Ground-state bootstrap of two coupled Kerr oscillators

Bosonic modes a and b have, with no cut-off on the number of quanta,
  H = a†²a² − a†a + b†²b² − b†b − 0.5(a†b† + ab) − 0.5(a†b + b†a).
Bound its lowest eigenvalue E₀ on both sides.

Bounds, including derived ones, are rounded outwards (lower ones down, upper ones up). Widths and growth factors come from the printed numbers, and keep two significant digits.

Means are taken in a ground state, averaged over (a, b) → (−a, −b), (a, b) → (b, a) and complex conjugation, so they are real. The equations of motion are
  [a, H] = 2a†a² − a − 0.5b† − 0.5b
  [b, H] = 2b†b² − 0.5a† − 0.5a − b
Stationarity, ⟨[O, H]⟩ = 0, gives
  O = a²: 4⟨a†a³⟩ − ⟨ab⟩ − ⟨b†a⟩ = 0
  O = ab: 2⟨a†a²b⟩ + 2⟨b†ab²⟩ − 0.5⟨a²⟩ − 0.5⟨a†a⟩ − 2⟨ab⟩ − 0.5⟨b²⟩ − 0.5⟨b†b⟩ − 0.5 = 0
No operator lowers the ground energy, so ⟨O†[H, O]⟩ ≥ 0:
  O = a: −2⟨a†²a²⟩ + ⟨a†a⟩ + 0.5⟨ab⟩ + 0.5⟨b†a⟩ ≥ 0
  O = a†: 2⟨a†²a²⟩ + 3⟨a†a⟩ − 0.5⟨ab⟩ − 0.5⟨b†a⟩ − 1 ≥ 0
  O = a†a: 0.5⟨ab⟩ + 0.5⟨b†a⟩ ≥ 0
  O = a†b: 2⟨a†²b†a²b⟩ − 2⟨a†b†²ab²⟩ + 0.5⟨a†a²b⟩ + 0.5⟨a†b†a²⟩ + 4⟨a†b†ab⟩ − 0.5⟨b†ab²⟩ − 0.5⟨b†²ab⟩ − 2⟨b†²b²⟩ + ⟨ab⟩ + 0.5⟨b†a⟩ ≥ 0

For a short certificate, H equals −3.4 + Σ v†Gv, where the positive pivots of G's Gaussian elimination show that it is a sum of squares:
  v = (ab, b†b, b†a, a†b, a†a, a†b†, 1), G = [0.155, 0.125, 0.0065, 0.0065, 0.125, 0, −0.52; 0.125, 1, −0.155, 0.155, −0.18595, −0.125, −1.0779; 0.0065, −0.155, 0.082, 0, 0.155, −0.0065, −0.085; 0.0065, 0.155, 0, 0.082, −0.155, −0.0065, −0.08634; 0.125, −0.18595, 0.155, −0.155, 1, −0.125, −1.0779; 0, −0.125, −0.0065, −0.0065, −0.125, 0.0529, 0.28432; −0.52, −1.0779, −0.085, −0.08634, −1.0779, 0.28432, 3.3389], pivots ≈ 0.16, 0.90, 0.053, 0.044, 0.027, 3.7×10⁻⁵, 0.032
    v†Gv = a†²a² + b†²b² − 0.0065(a†² + a²) − 1.0209a†a − 0.48568(a†b† + ab) − 0.48134(a†b + b†a) − 0.0065(b†² + b²) − 1.0209b†b + 3.3918
  v = (b, a, b†, a†), G = [0.0168, −0.0155, 0.0065, −0.00716; −0.0155, 0.0168, −0.00716, 0.0065; 0.0065, −0.00716, 0.0041, −0.00316; −0.00716, 0.0065, −0.00316, 0.0041], pivots ≈ 0.017, 0.0025, 0.0010, 8.6×10⁻⁴
    v†Gv = 0.0065(a†² + a²) + 0.0209a†a − 0.01432(a†b† + ab) − 0.01866(a†b + b†a) + 0.0065(b†² + b²) + 0.0209b†b + 0.0082
So E₀ ≥ −3.4.

By themselves, squares O†O with O above degree 2 add nothing, since their leading terms can't cancel. They count in the rows that impose both ⟨O†O⟩ ≥ 0 and ⟨O†[H, O]⟩ ≥ 0. The table has the least and greatest ⟨H⟩ that the constraints allow, for all O up to a degree, from exactly checked semidefinite duals. The width between them is relative to 1.04, the best upper bound's gain over the best coherent state, whose energy is about −2.

constraints | free moments | lower | upper | width | seconds
squares only | 15 | −3.134 | none | — | 0.04
both, degree 2 | 21 | −3.125 | −0.864 | 2.2 | 0.1
both, degree 3 | 44 | −3.079 | −2.535 | 0.52 | 0.3
both, degree 4 | 78 | −3.03559352 | −2.992 | 0.042 | 2
both, degree 5 | 125 | −3.03559278 | −3.03559277 | 9.6×10⁻⁹ | 16

A trial state with 30 oscillator states a mode gives E₀ ≤ −3.03559277. With constraints left out at degree 4, each bound's distance from the opposite end of the best interval, [−3.03559278, −3.03559277], grows by the factor in brackets:

restriction | lower | upper
O above degree 2 only annihilates | −3.091 (×74000) | −1.583 (×33)
O above degree 2 has at most one creation operator | −3.055 (×26000) | −2.749 (×6.6)
no O above degree 2 mixes modes | −3.048 (×17000) | −1.950 (×25)
⟨O†[H, O]⟩ ≥ 0 only to degree 3, stationarity kept | −3.03559356 (×1.1) | −2.992 (×1.0)
⟨O†O⟩ only to degree 3 | −3.067 (×42000) | −2.864 (×3.9)

With ⟨H⟩ at most the trial state's energy, the constraints bound other means, beside uncertified values.

mean of | certified at degree 4 | an optimum with squares only
a†a | [1.24015, 1.24017] | 1.33
a†²a² | [0.69542, 0.69544] | 0.80
a†² + a² | [1.18852, 1.18853] | 1.27
a†b + b†a | [1.76246, 1.76248] | 1.97
a†b† + ab | [2.12979, 2.12981] | 2.16
a†b†ab | [1.61632, 1.61634] | 1.78

The best coherent state, rounded to a = 1 and b = 1, gives E₀ ≤ −2.000. On the Fock states |0, 2⟩, |1, 1⟩, |2, 0⟩, |2, 2⟩, |3, 1⟩,
  H = [0, −0.5√2, 0, 0, 0; −0.5√2, −2, −0.5√2, −1, 0; 0, −0.5√2, 0, 0, −0.5√3; 0, −1, 0, 0, −0.5√6; 0, 0, −0.5√3, −0.5√6, 2],
and the vector (0.25, 1, 0.3, 0.43, 0.16) gives E₀ ≤ −2.81. The ratio ⟨a†²a²⟩/⟨a†a⟩² is in [0.4521, 0.4522], so the number distribution is narrower than Poisson's. The covariance of a†a and b†b is positive, in [0.07829, 0.07837].